Bounds on ground-state correlations in the infinite-U Hubbard model on the square lattice at n = 1/4

Spin-½ electrons move on an infinite two-dimensional lattice, and the operators c are projected so that no site is doubly occupied. The bond vectors, in the lattice basis, are (1,0), (0,1). Each site has four bonds.

  H = −Σ_bonds t T_ij,

with T_ij = Σ_σ (c†_iσ c_jσ + h.c.) and n_i = n_i↑ + n_i↓. Here t = 1. There are n = 1/4 electrons per site, and e is the ground-state energy per site. What can be proved about ⟨S(00)·S(01)⟩ and ⟨T(00,01)⟩, with S_i the spin at i, and about other local means, in any ground state averaged over the translations and point symmetries of H? Sites are named by position, so 10 is the site at (1,0).

Bounds and proved ranges are rounded outwards (lower ends down, upper ends up), and a tiny safety margin can shift even round values. Percentages and ratios come from the printed numbers.

Averaging also over spin rotations changes none of the means bounded here. The state's expectation values (moments) have the given density, and obey four more kinds of constraint. Minimizing and maximizing a mean over all symmetric moments that do so is a semidefinite program, whose dual certifies the range.

Positivity: ⟨O†O⟩ ≥ 0 for every O on one bond, and for all linear combinations of the following. Operators are taken from windows: those of radius 0 to 3, counted in bonds, around the sites 00 01 hold 2, 8, 18 and 32 sites. The largest supplies c_i. That of radius 2 supplies S_i; n_i; c†_i c_j; c_i c_j; ñ_i c_j; S_i c_j; S_i S_j. Here a pair i, j is a bond; ñ_i = n_i − 2/3. Adjoints and all spin components are included. These involve 605 moments and give e ≥ −0.774.

Energy: a ground state lies below every trial state. Uncorrelated sites, filled at random, have energy 0. A Fermi sea with one fixed spin direction on each site (a net spin of 0.12 per site) gives e ≤ −0.656. Separate strips holding 7/8 of the bonds, in matrix-product states of bond dimension 120, give e ≤ −0.660. So the moments' energy is held below −0.660.

Stationarity: ⟨[H, O]⟩ = 0 for every number-conserving O. A search among O of low degree gave no independent equations with no new moments.

Stability: the state is a ground state of H − μN for some chemical potential μ, so ⟨O†[H − μN, O]⟩ ≥ 0. This is imposed for linear combinations of one-site operators from the window of radius 2. Since μ is unknown, they have to conserve N. For Hermitian O it is the sum rule ⟨[O, [H, O]]⟩ ≥ 0:
  O = n(00) gives 4⟨T(00,01)⟩ ≥ 0.

The table has the proved ranges as constraints are added, and then as some are weakened again.
constraints | ⟨S(00)·S(01)⟩ | ⟨T(00,01)⟩ | seconds
single bonds and energy | −0.064 to 0.022 | 0.329 to 0.501 | <0.1
positivity and energy | −0.037 to 0.020 | 0.329 to 0.387 | 8
+ stationarity | −0.037 to 0.020 | 0.329 to 0.387 | 8
+ stability | −0.037 to 0.020 | 0.329 to 0.387 | 9
no energy ceiling | −0.090 to 0.063 | −0.001 to 0.387 | 7
no energy ceiling and no stability | −0.090 to 0.063 | −0.387 to 0.387 | 8
For ⟨S(00)·S(01)⟩, stationarity leaves the range as it is. With no ceiling it is 2.7 times as wide. For ⟨T(00,01)⟩, stationarity leaves the range as it is. With no ceiling it is 6.7 times as wide, and there stability cuts 50% of the range.

With all constraints, the proved ranges are these, beside uncertified values.
mean | bonds apart | proved range | best trial state | mean field
⟨T(00,01)⟩ | 1 | 0.329 to 0.387 | 0.330 | 0.328
⟨T(00,20)⟩ | 2 | −0.034 to 0.321 | 0.137 | 0.042
⟨T(00,11)⟩ | 2 | 0.159 to 0.350 | 0.220 | 0.194
⟨S(00)·S(01)⟩ | 1 | −0.037 to 0.020 | −0.011 | 0.009
⟨S(00)·S(11)⟩ | 2 | −0.086 to 0.081 | −0.012 | 0.013
⟨S(00)·S(20)⟩ | 2 | −0.098 to 0.096 | −0.006 | 0.016
⟨n(00) n(01)⟩ | 1 | 0.001 to 0.082 | 0.038 | 0.036
⟨n(00) n(20)⟩ | 2 | 0.000 to 0.147 | 0.059 | 0.062
⟨n(00) n(11)⟩ | 2 | 0.000 to 0.139 | 0.054 | 0.053

The sign of the spin correlation is left open for ⟨S(00)·S(01)⟩, ⟨S(00)·S(11)⟩ and ⟨S(00)·S(20)⟩. The ranges exclude the mean-field value of ⟨T(00,01)⟩. The energy itself is known to 17% of the 0.660 gained over the uncorrelated sites: −0.774 ≤ e ≤ −0.660.